Ising model on the close-packed bilayer: how to share the energy among clusters

The infinite close-packed bilayer consists of the integer points (x, y, z) with z = 0 or 1 and x − y ≡ z mod 3, with metric R² = x² + xy + y² + 2z². Each site has a spin σ = ±1, and H = Σ J σᵢσⱼ − Σ h σᵢ, counting each pair once, with couplings labelled by symmetry class.

class | R² | example | pairs per site
1 | 3 | (0,0,0) to (1,1,0), Δz = 0 | 3
1′ | 3 | (0,0,0) to (1,0,1), Δz = ±1 | 3/2
2 | 6 | (0,0,0) to (0,2,1) | 3/2

Bound the ground-state energy per site, E₀, for (J₁, J₁′, J₂, h) = (8, −2, −3, 6), (4, 3, 2, 11) and (8, 2, 4, 17).

With spatial averages M = ⟨σ⟩ and C = ⟨σᵢσⱼ⟩, the energy per site is E = 3J₁C₁ + (3/2)J₁′C₁′ + (3/2)J₂C₂ − hM. If a cluster's energy ε averages to E over its symmetry images, then E₀ ≥ min ε. Equal shares divide each coefficient by the number of such terms in the cluster. Optimized shares, from a linear program, move weight between terms that are congruent under the lattice's symmetries. Consistent marginals also allow differences of congruent products that are not in H, which average to zero too. Every bound is checked exactly on all states. The clusters need not be nested, and a site's letter also stands for its value.

sites | cluster | terms in M, C₁, C₁′, C₂ | states up to symmetry
6 | a (0,0,0), b (1,1,0), c (−1,2,0), d (1,0,1), e (−1,1,1), f (0,2,1) | 6, 6, 6, 3 | 13
7 | a (1,−2,0), b (2,−1,0), c (0,0,0), d (3,0,0), e (1,1,0), f (−1,2,0), g (1,0,1) | 7, 9, 3, 3 | 40
8 | a (2,−1,0), b (0,0,0), c (3,0,0), d (1,1,0), e (0,−1,1), f (−2,0,1), g (1,0,1), k (−1,1,1) | 8, 10, 5, 4 | 88
10 | a (2,−1,0), b (0,0,0), c (3,0,0), d (1,1,0), e (−1,2,0), f (2,2,0), g (0,3,0), k (1,0,1), l (2,1,1), m (0,2,1) | 10, 15, 9, 6 | 208
12 | a (2,−1,0), b (0,0,0), c (−2,1,0), d (1,1,0), e (−1,2,0), f (0,3,0), g (0,−1,1), k (1,0,1), l (−1,1,1), m (2,1,1), o (0,2,1), p (−2,3,1) | 12, 18, 12, 9 | 430

The 7-site cluster can be checked by hand. The table below lists its states up to symmetry, with their sums of the terms in M, C₁, C₁′, C₂, and their energies.
For (8, −2, −3, 6), equal shares for (M, C₁, C₁′, C₂) are (−6/7, 8/3, −1, −3/2), which gives ε₁ ≥ −197/14. Adding (33/14)g − (1/7)(a + d + f) − (9/14)(b + c + e) − (1/12)(ab + ac + bd + cf + de + ef) + (1/6)(bc + be + ce), which averages to 0, gives ε₁′ ≥ −23/2.
For (4, 3, 2, 11), equal shares are (−11/7, 4/3, 3/2, 1), which gives ε₂ ≥ −113/14. Adding −(13/14)g + (17/42)(a + d + f) − (2/21)(b + c + e), which averages to 0, gives ε₂′ ≥ −41/6.
For (8, 2, 4, 17), equal shares are (−17/7, 8/3, 1, 2), which gives ε₃ ≥ −108/7. Adding −(15/14)g + (3/7)(a + d + f) − (1/14)(b + c + e) − (1/4)(ab + ac + bd + cf + de + ef) + (1/2)(bc + be + ce), which averages to 0, gives ε₃′ ≥ −13.

abcdefg | sums of its terms | 42ε₁ | 6ε₁′ | 42ε₂ | 6ε₂′ | 21ε₃ | 3ε₃′
+++++++ | 7, 9, 3, 3 | 441 | 63 | 357 | 51 | 336 | 48
++++++− | 5, 9, −3, −3 | 1143 | 135 | −141 | −9 | 60 | 15
+++++−+ | 5, 5, 3, 1 | 191 | 31 | 181 | 21 | 130 | 19
+++++−− | 3, 5, −3, −1 | 641 | 67 | −149 | −15 | 22 | 10
++++−++ | 5, 1, 1, 3 | −299 | −37 | −85 | −11 | −52 | −10
++++−+− | 3, 1, −1, −3 | 235 | 11 | −331 | −35 | −244 | −31
++++−−+ | 3, 1, 1, 1 | −101 | −7 | −37 | −9 | −34 | −10
++++−−− | 1, 1, −1, −1 | 181 | 5 | −115 | −9 | −58 | −7
+++−+−+ | 3, 1, 3, −1 | −59 | −1 | 5 | −9 | −76 | −10
+++−+−− | 1, 1, −3, 1 | 139 | −1 | −157 | −21 | −16 | 5
+++−−−+ | 1, 1, 1, −1 | 97 | 23 | 11 | −7 | −16 | −10
+++−−−− | −1, 1, −1, 1 | 127 | −1 | 101 | 17 | 128 | 17
++−+−++ | 3, −3, −1, 3 | −591 | −69 | −303 | −41 | −216 | −30
++−+−+− | 1, −3, 1, −3 | −225 | −45 | −297 | −29 | −324 | −39
++−+−−+ | 1, 1, −1, 1 | 55 | 23 | −31 | −7 | 26 | −1
++−+−−− | −1, 1, 1, −1 | 169 | 11 | 143 | 29 | 86 | 14
++−−+++ | 3, −3, 1, 1 | −549 | −69 | −261 | −41 | −258 | −39
++−−++− | 1, −3, −1, −1 | −267 | −57 | −339 | −41 | −282 | −36
++−−+−+ | 1, −3, 1, −1 | −351 | −39 | −213 | −39 | −240 | −39
++−−+−− | −1, −3, −1, 1 | −321 | −63 | −123 | −15 | −96 | −12
++−−−++ | 1, −3, −1, 1 | −393 | −39 | −255 | −39 | −198 | −30
++−−−+− | −1, −3, 1, −1 | −279 | −51 | −81 | −3 | −138 | −15
++−−−−+ | −1, 1, −1, −1 | 253 | 53 | 17 | −5 | 44 | −1
++−−−−− | −3, 1, 1, 1 | 115 | 5 | 359 | 55 | 272 | 38
+−−+−++ | 1, −3, −3, 3 | −435 | −33 | −297 | −39 | −156 | −12
+−−+−+− | −1, −3, 3, −3 | −237 | −33 | −39 | 9 | −180 | −9
+−−+−−+ | −1, 1, −3, 1 | 211 | 59 | −25 | −5 | 86 | 17
+−−+−−− | −3, 1, 3, −1 | 157 | 23 | 401 | 67 | 230 | 44
+−−−+−+ | −1, −3, −1, −1 | −195 | −9 | −207 | −37 | −180 | −30
+−−−+−− | −3, −3, 1, 1 | −333 | −57 | 135 | 23 | 48 | 9
+−−−−−+ | −3, 5, −3, −1 | 857 | 151 | 247 | 29 | 328 | 46
+−−−−−− | −5, 5, 3, 1 | 551 | 79 | 841 | 125 | 640 | 97
−++−+−+ | 1, −3, 3, −3 | −309 | −33 | −171 | −39 | −282 | −39
−++−+−− | −1, −3, −3, 3 | −363 | −69 | −165 | −27 | −54 | 0
−++−−−+ | −1, −3, 1, −3 | −153 | −9 | −165 | −37 | −222 | −39
−++−−−− | −3, −3, −1, 3 | −375 | −69 | 93 | 11 | 90 | 12
−+−−−−+ | −3, 1, −1, −3 | 451 | 83 | 65 | −3 | 62 | −1
−+−−−−− | −5, 1, 1, 3 | 61 | −1 | 575 | 81 | 458 | 62
−−−−−−+ | −5, 9, −3, −3 | 1503 | 243 | 519 | 63 | 570 | 75
−−−−−−− | −7, 9, 3, 3 | 945 | 135 | 1281 | 183 | 1050 | 150

For (8, −2, −3, 6), take σ = −1 only where x + y ≡ 0 mod 2 (4-site cell). Its moments (M, C₁, C₁′, C₂) are (0, −1/3, −1/3, 1), so E₀ ≤ −23/2. The table gives a lowest state of each cluster under equal shares, and its lower bounds. Gaps, in brackets, are relative to the ordering energy (a uniformly random configuration’s energy minus this one’s), 23/2. An entry “same” repeats the bound to its left.

sites | lowest state | equal | optimized | marginals
6 | ++−−++ | −27/2 (17%) | same | same
7 | ++−+−++ | −197/14 (22%) | −23/2 | same
8 | +−−++−−+ | −171/10 (49%) | −12 (4.3%) | −23/2
10 | +−−+++−++− | −191/15 (11%) | −23/2 | same
12 | +++−−++−−+++ | −27/2 (17%) | −23/2 | same

So E₀ = −23/2. On 7 sites equal shares pick ++−+−++, which, averaged over the cluster's symmetries, gives ⟨b⟩ = −1/3 but ⟨g⟩ = 1, although these are congruent. On 8 sites optimized shares still allow +++−+++− (1/3), ++−−++−− (1/6), ++−−+−−+ (1/6), +−+−−++− (1/6) and +−−++−−+ (1/6), which give ⟨adg⟩ = −1/2 but ⟨abg⟩ = 1/6.

For (4, 3, 2, 11), take σ = −1 only where x ≡ 0 mod 3 (6-site cell). Its moments are (1/3, −1/3, 1/9, 1/9), so E₀ ≤ −41/6. Gaps, in brackets, are relative to the ordering energy, 41/6.

sites | lowest state | equal | optimized | marginals
6 | ++−++− | −43/6 (4.9%) | same | same
7 | ++−−++− | −113/14 (18%) | −41/6 | same
8 | +++−+−−+ | −163/20 (19%) | −125/18 (1.6%) | −41/6
10 | +++−++−−++ | −73/10 (6.8%) | −41/6 | same
12 | +++−−+−+++−+ | −8 (17%) | −41/6 | same

So E₀ = −41/6. On 7 sites equal shares pick ++−−++−, which gives ⟨a⟩ = 1/3 but ⟨g⟩ = −1.

For (8, 2, 4, 17), take σ = −1 only where x + y + z ≡ 0 mod 2 (4-site cell). Its moments are (0, −1/3, 1/3, −1), so E₀ ≤ −13. Gaps, in brackets, are relative to the ordering energy, 13.

sites | lowest state | equal | optimized | marginals
6 | ++−++− | −44/3 (13%) | same | same
7 | ++−+−+− | −108/7 (19%) | −13 | same
8 | +−−+−++− | −93/5 (43%) | −121/9 (3.4%) | −13
10 | +−−+++−++− | −214/15 (9.7%) | −13 | same
12 | +++−−+−++−+− | −15 (15%) | −13 | same

So E₀ = −13.

The linear programs for the two largest clusters took 0.09 s on 10 sites and 0.2 s on 12 sites.